The Neumann gap of a polyomino of 15 squares

· A · · B ·
C D E F G H
I · J K L ·
M · N · O ·

With ∂ψ/∂n = 0 on the boundary of these 15 unit squares, the continuum −∇² has λ₁ = 0. Bound λ₂. Where does the comparison with a graph lose?

Bounds are rounded outwards (lower ones down, upper ones up). Widths come from the printed bounds.

Let m be the mean of ψ on a square. Over adjacent pairs, Σ(m − m′)² ≤ ∫|∇ψ|², and the variance within the squares is at most ∫|∇ψ|²/π². Adding the variances between and within them gives 1/λ₂ ≤ 1/a + 1/π², where a is the gap of the squares' graph Laplacian.

Dropping FK and GL leaves a tree. Join every pair of squares by its path. By Cauchy–Schwarz, 15/a is at most the largest total length of the paths through one link.

link | smaller side | sizes | each side's summed distances to it | total length
DE | ACDIM | 5, 10 | 7, 21 | 5×10 + 10×7 + 5×21 = 225
EJ | JKLNO | 5, 10 | 7, 21 | 5×10 + 10×7 + 5×21 = 225
EF | BFGH | 4, 11 | 5, 24 | 4×11 + 11×5 + 4×24 = 195
CD | CIM | 3, 12 | 3, 32 | 3×12 + 12×3 + 3×32 = 168
JK | KLO | 3, 12 | 3, 32 | 3×12 + 12×3 + 3×32 = 168
FG | BGH | 3, 12 | 2, 35 | 3×12 + 12×2 + 3×35 = 165
CI | IM | 2, 13 | 1, 44 | 2×13 + 13×1 + 2×44 = 127
KL | LO | 2, 13 | 1, 44 | 2×13 + 13×1 + 2×44 = 127
IM | M | 1, 14 | 0, 57 | 14 + 57 = 71
LO | O | 1, 14 | 0, 57 | 14 + 57 = 71
BG | B | 1, 14 | 0, 48 | 14 + 48 = 62
GH | H | 1, 14 | 0, 48 | 14 + 48 = 62
AD | A | 1, 14 | 0, 37 | 14 + 37 = 51
JN | N | 1, 14 | 0, 37 | 14 + 37 = 51

So a ≥ 1/15 and λ₂ ≥ 0.0662. The full Laplacian has the diagonal (1, 1, 2, 3, 3, 3, 4, 1, 2, 3, 3, 3, 1, 1, 1). With 0.118 taken off it, the pivots are 0.882, 0.882, 1.88, 1.22, 2.06, 2.40, 2.33, 0.453, 1.00, 2.19, 1.53, 0.610, −0.421, 0.416, 0.015. Only M's is negative, so a > 0.118 and λ₂ ≥ 0.116. From above, try a bilinear ψ with these corner values:

  ·   9  10   · −12 −12   ·
 16  12   7  −3 −10 −12 −13
 18  15   2  −4  −9 −11 −13
 22  22  −4  −5 −10 −11   ·
 24  24  −5  −5 −11 −11   ·

Summed from A to O, ∫|∇ψ|² = (60 + 16 + 112 + 556 + 454 + 220 + 30 + 16 + 204 + 172 + 156 + 16 + 24 + 4 + 4)/6 = 1022/3, ∫ψ² = (3270 + 4768 + 8428 + 3178 + 232 + 1630 + 3984 + 5410 + 13440 + 352 + 1842 + 3790 + 19056 + 814 + 4162)/36 = 18589/9 and ∫ψ = 1/4. Without its mean, ψ gives λ₂ ≤ 0.165. On triangles of diameter h, Crouzeix–Raviart elements with Liu's correction, and conforming linear ones, give these lower and upper bounds:

h | edges | lower | upper | width/upper | time
1 | 104 | 0.129 | 0.169 | 24% | 6 ms
1/2 | 388 | 0.139 | 0.157 | 11% | 10 ms
1/4 | 1496 | 0.1445 | 0.1510 | 4.3% | 20 ms
1/8 | 5872 | 0.1464 | 0.1490 | 1.7% | 0.2 s (also bounding λ₃ to λ₆)

Test each step on an accurate normalized trial state, of energy 0.1477 (uncertified). Its Σ(m − m′)² is 0.120, which is 81% of that energy. Its means carry 98.9% of the norm, and their Rayleigh quotient on the graph is 0.121, against a ≈ 0.119. The largest jumps in m are 0.19 at DE, 0.15 at CD, 0.14 at EF and 0.099 at CI.